Grand potential of free fermions on a three-dimensional net with coordination 2, 3, 4 and 5 at T = 1

The infinite net has sites A, B, C and D in each cell (r₁,r₂,r₃). The bonds are A–B, A–C, A–D(0,0,−1), B–D, C–D, C–D(−1,0,0), C–D(0,1,0) and their translates, where a bare letter means cell 0. Spinless fermions hop with the one-particle matrix h, whose elements are −1 on every bond, with site energies −1 on A, C, D and 1 on B measured from the chemical potential. With Boltzmann's constant 1, bound W = −1/4 − T ln 2 − Ω, where Ω is the grand potential per site.

Bounds are rounded outwards (lower ones down, upper ones up), and the gaps between them come from the printed numbers.

Over h's eigenvalues ε, Ω = ⟨ε⟩/2 − T⟨ln 2cosh(ε/2T)⟩. So W is the mean of g(x) = ln cosh((1/2)√x) over the spectrum of x = h². As a sum of T ln(1 + x/ν²) over Matsubara frequencies ν, g has derivatives of alternating sign. The absolute entries of h map the site weights (3, 2, 5, 5) to (15, 10, 23, 25), at most 5 times as much, so x ≤ 25.

Summing the squares in a row of hᵏ gives the diagonal of h²ᵏ.
At A, h²: 4×1² = 4; h⁴: 4² + 3×2² + 6×1² = 34; h⁶: 2×10² + 8² + 6² + 4² + 5×3² + 4×2² + 17×1² = 394; h⁸: 34² + 2×28² + 26² + 3×17² + 2×16² + 11² + 5×6² + 14×4² + 6×3² + 15×2² + 20×1² = 5438.
At B, h²: 3×1² = 3; h⁴: 3² + 2² + 4×1² = 17; h⁶: 8² + 6² + 3² + 3×2² + 16×1² = 137; h⁸: 20² + 17² + 2×12² + 2×11² + 10² + 6² + 2×4² + 2×3² + 23×2² + 18×1² = 1515.
At C, h²: 5×1² = 5; h⁴: 5² + 5×2² + 12×1² = 57; h⁶: 13² + 12² + 2×11² + 10² + 10×3² + 6×2² + 22×1² = 791; h⁸: 57² + 36² + 2×34² + 28² + 20² + 4×19² + 2×18² + 2×17² + 2×16² + 2×12² + 3×8² + 2×6² + 16×4² + 6×3² + 23×2² + 20×1² = 12197.
At D, h²: 6×1² = 6; h⁴: 6² + 5×2² + 10×1² = 66; h⁶: 14² + 12² + 2×11² + 10² + 8² + 4² + 9×3² + 7×2² + 21×1² = 892; h⁸: 66² + 36² + 2×34² + 28² + 26² + 4×20² + 2×19² + 3×17² + 11² + 10² + 3×8² + 2×6² + 18×4² + 6×3² + 23×2² + 20×1² = 13552.

For k = 0, 1, …, the moments mₖ = ⟨xᵏ⟩ begin 1, 9/2, 87/2, 1107/2, 16351/2, 264219/2, 4527819/2, 80850499/2. The means of (25 − x)xᵏ begin 41/2, 69, 534, 5662, 72278, 1038828.

A Gauss, Radau or Lobatto rule replaces the spectrum by a few weighted nodes with the same moments up to order K, fixing none, one or both ends of x's range as nodes. The others are the roots of a polynomial that is orthogonal under the weight which vanishes at those ends. The rule integrates a Hermite interpolant of g, whose remainder has one sign, so rules with a node at 0 give lower bounds and the others upper bounds.
K = 1: Lobatto gives (41/50) g(0) + (9/50) g(25), so W ≥ 0.326.
   Gauss gives g(9/2), so W ≤ 0.481.
K = 2: Radau gives (31/58) g(0) + (27/58) g(29/3), so W ≥ 0.421.
   Radau gives 0.9476 g(138/41) + (93/1774) g(25) ≈ 0.353 + 0.095, so W ≤ 0.448.
K = 3: Lobatto gives 0.4634 g(0) + 0.516528 g(178/23) + 0.02010 g(25) ≈ 0 + 0.39147 + 0.03645, so W ≥ 0.4279.
   Gauss, from the roots of 31x² − 477x + 798, gives 0.7761 g(1.910) + 0.22391 g(13.477) ≈ 0.17219 + 0.26142, so W ≤ 0.4337.
K = 4: Radau, from the roots of 399x² − 8475x + 32848, gives 0.3674 g(0) + 0.5173 g(5.101) + 0.11532 g(16.140) ≈ 0 + 0.27702 + 0.15377, so W ≥ 0.4307.
   Radau, from the roots of 6186x² − 79225x + 105522, gives 0.7072 g(1.510) + 0.28369 g(11.297) + 0.009090 g(25) ≈ 0.12584 + 0.28979 + 0.01649, so W ≤ 0.4322.
K = 5: Lobatto, from the roots of 52761x² − 981837x + 3269104, gives 0.3358 g(0) + 0.5059 g(4.343) + 0.154208 g(14.2659) + 0.004118 g(25) ≈ 0 + 0.23581 + 0.18782 + 0.00747, so W ≥ 0.43110.
   Gauss, from the roots of 36201x³ − 956061x² + 5859664x − 4817088, gives 0.58358 g(0.96993) + 0.34558 g(7.7594) + 0.070839 g(17.680) ≈ 0.06807 + 0.26247 + 0.10088, so W ≤ 0.43142.

Gaps are relative to the last row's midpoint, W ≈ 0.431, and K = 9 is skipped.
K | W ≥ | W ≤ | gap/W
6 | 0.431252 | 0.431332 | 0.019%
7 | 0.431271 | 0.431292 | 0.0049%
8 | 0.4312809 | 0.4312861 | 0.0012%
10 | 0.43128305 | 0.43128340 | 8.1×10⁻⁵%
These rules and 14 exact moments took 0.5 s. The high-temperature series begins 9/16 − 29/128 + 123/640 − 277967/1290240 ≈ 0.3127. At K = 8, knowing only x ≤ 50 gives W ≤ 0.4312884, and having no ceiling W ≤ 0.4312912, which multiply the gap by 1.4 and 2.0.

The derivatives of ½√x tanh(√x/2T) and of √x alternate too. At K = 10, the first gives the energy −0.9500534 ≤ ⟨H − μN⟩ ≤ −0.9500489 per site, hence for the entropy s = (⟨H − μN⟩ − Ω)/T, 0.4243768 ≤ s ≤ 0.4243817. The second gives −1.148 ≤ Ω ≤ −1.116 at T = 0.